The order of the levels of a model metal cluster of 20 electrons with a raised centre

In the continuum in three dimensions, H = −½∇² + V(r) in atomic units, with V(r) = −0.22/(1 + e^((r − 11)/0.8)) + 0.05e^(−0.05r²). The parameters are round model values. A level's label starts with its number of radial nodes plus one. In what order do the bound levels come, as 20 spin-½ particles fill them, and how short a proof does each step have?

Bounds are rounded outwards (lower ones down, upper ones up), and each staircase's heights away from the curve that it bounds, sometimes with an extra margin. Gaps between levels come from the printed numbers.

At a fixed energy ε, the reduced radial function obeys w″ = Qw, with Q = ℓ(ℓ + 1)/r² + 2(V − ε). By Sturm's theorem its zeros count the sector's levels below ε, and raising Q can only remove zeros. So a staircase above Q can prove that one level is below ε, and a staircase below Q that the next is above. The table lists consecutive levels from a validated integration, with the running number of states. It then gives the gap to the next level, between the middles of their intervals and relative to the lower one's binding energy, a separating ε, and the fewest steps found for the two staircases, with at most 60 each and round radii.

level | E between | states | gap | ε | steps
1s | −0.1726 and −0.1725 | 2 | 18% | −0.16 | 6 + 5
1p | −0.1420 and −0.1419 | 8 | 29% | −0.12 | 8 + 6
1d | −0.1013 and −0.1012 | 18 | 26% | −0.09 | 16 + 7
2s | −0.07520 and −0.07519 | 20 | 29% | −0.064 | 10 + 14
1f | −0.05359 and −0.05358 | 34 | 51% | −0.04 | 14 + 17
2p | −0.02643 and −0.02642 | 40 | 95% | −0.01 | 15 + 19
1g | −0.001267 and −0.001266 | 58 | – | – | –
In this model the 20 particles close the 2s shell, at least 0.0216 below 1f.

Two of these pairs of staircases are written out below. On a step of height ±k², let a be k times its length. Then y = w′/w becomes k(y + k tanh a)/(k + y tanh a) for +k², and k(y − k tan a)/(k + y tan a) for −k². w starts at zero, and the last step adds a zero if it's entered with y < −k. A wall is an infinitely high step, which starts w at zero or ends the count. Each row gives the radius where a step ends, its height (proved in interval arithmetic), a, the new y and the zeros so far. The proof itself uses unrounded a and y.

For 1d < −0.09, Q = 6/r² + 0.18 − 0.44/(1 + e^(1.25(r − 11))) + 0.1e^(−0.05r²), and a staircase above Q must give at least one zero:
r | height | a | y | zeros
2.15 | wall | – | ∞ | 0
3.4 | 1.118 | 1.322 | 1.219 | 0
4.3 | 0.316 | 0.5059 | 0.7363 | 0
5 | 0.105 | 0.2268 | 0.5366 | 0
5.7 | 0.009 | 0.06641 | 0.3948 | 0
6.4 | −0.055 | 0.1642 | 0.2783 | 0
7.1 | −0.099 | 0.2202 | 0.1735 | 0
7.8 | −0.129 | 0.2514 | 0.07231 | 0
9.1 | −0.148 | 0.5001 | −0.1251 | 0
9.6 | −0.128 | 0.1789 | −0.2026 | 0
10 | −0.101 | 0.1271 | −0.2648 | 0
10.5 | −0.051 | 0.1129 | −0.3349 | 0
11 | 0.01 | 0.05000 | −0.3962 | 0
11.5 | 0.073 | 0.1351 | −0.4481 | 0
12.5 | 0.16 | 0.4000 | −0.5156 | 0
∞ | 0.204 | – | k ≈ 0.4517 | 1

For 2s > −0.09, Q = 0.02(9 − 22/(1 + e^(1.25(r − 11))) + 5e^(−0.05r²)), and a staircase below Q must give at most one zero:
r | height | a | y | zeros
2.95 | −0.196 | 1.306 | 0.1200 | 0
4.4 | −0.222 | 0.6832 | −0.2182 | 0
9.7 | −0.249 | 2.645 | 0.04234 | 1
10.5 | −0.187 | 0.3459 | −0.1097 | 1
11.5 | −0.107 | 0.3271 | −0.2490 | 1
12.5 | 0.026 | 0.1612 | −0.2963 | 1
∞ | 0.121 | – | k ≈ 0.3479 | 1

For 2s < −0.064, Q = 0.128 − 0.44/(1 + e^(1.25r − 13.75)) + 0.1e^(−0.05r²), and a staircase above Q must give at least two zeros:
r | height | a | y | zeros
2 | −0.211 | 0.9187 | 0.3507 | 0
3.1 | −0.23 | 0.5275 | 0.05000 | 0
4.1 | −0.25 | 0.5000 | −0.2116 | 0
9.2 | −0.268 | 2.640 | 0.05895 | 1
9.9 | −0.222 | 0.3298 | −0.09813 | 1
10.5 | −0.158 | 0.2385 | −0.2072 | 1
11 | −0.091 | 0.1508 | −0.2826 | 1
11.5 | −0.025 | 0.07906 | −0.3438 | 1
12.5 | 0.07 | 0.2646 | −0.4146 | 1
∞ | 0.129 | – | k ≈ 0.3592 | 2

For 1f > −0.064, Q = 12/r² + 0.128 − 0.44/(1 + e^(1.25(r − 11))) + 0.1e^(−0.05r²), and a staircase below Q must give no zeros:
r | height | a | y | zeros
4.1 | 0.445 | 2.735 | 0.6727 | 0
5 | 0.196 | 0.3984 | 0.5334 | 0
5.7 | 0.077 | 0.1942 | 0.4286 | 0
6.3 | 0.005 | 0.04243 | 0.3434 | 0
6.8 | −0.041 | 0.1012 | 0.2754 | 0
7.3 | −0.076 | 0.1378 | 0.2083 | 0
7.9 | −0.107 | 0.1963 | 0.1271 | 0
10 | −0.129 | 0.7542 | −0.1578 | 0
10.5 | −0.094 | 0.1533 | −0.2229 | 0
11 | −0.05 | 0.1118 | −0.2793 | 0
11.5 | 0.007 | 0.04183 | −0.3206 | 0
12.5 | 0.065 | 0.2550 | −0.3744 | 0
25 | 0.146 | 4.776 | 0.3768 | 0
∞ | 0.127 | – | k ≈ 0.3564 | 0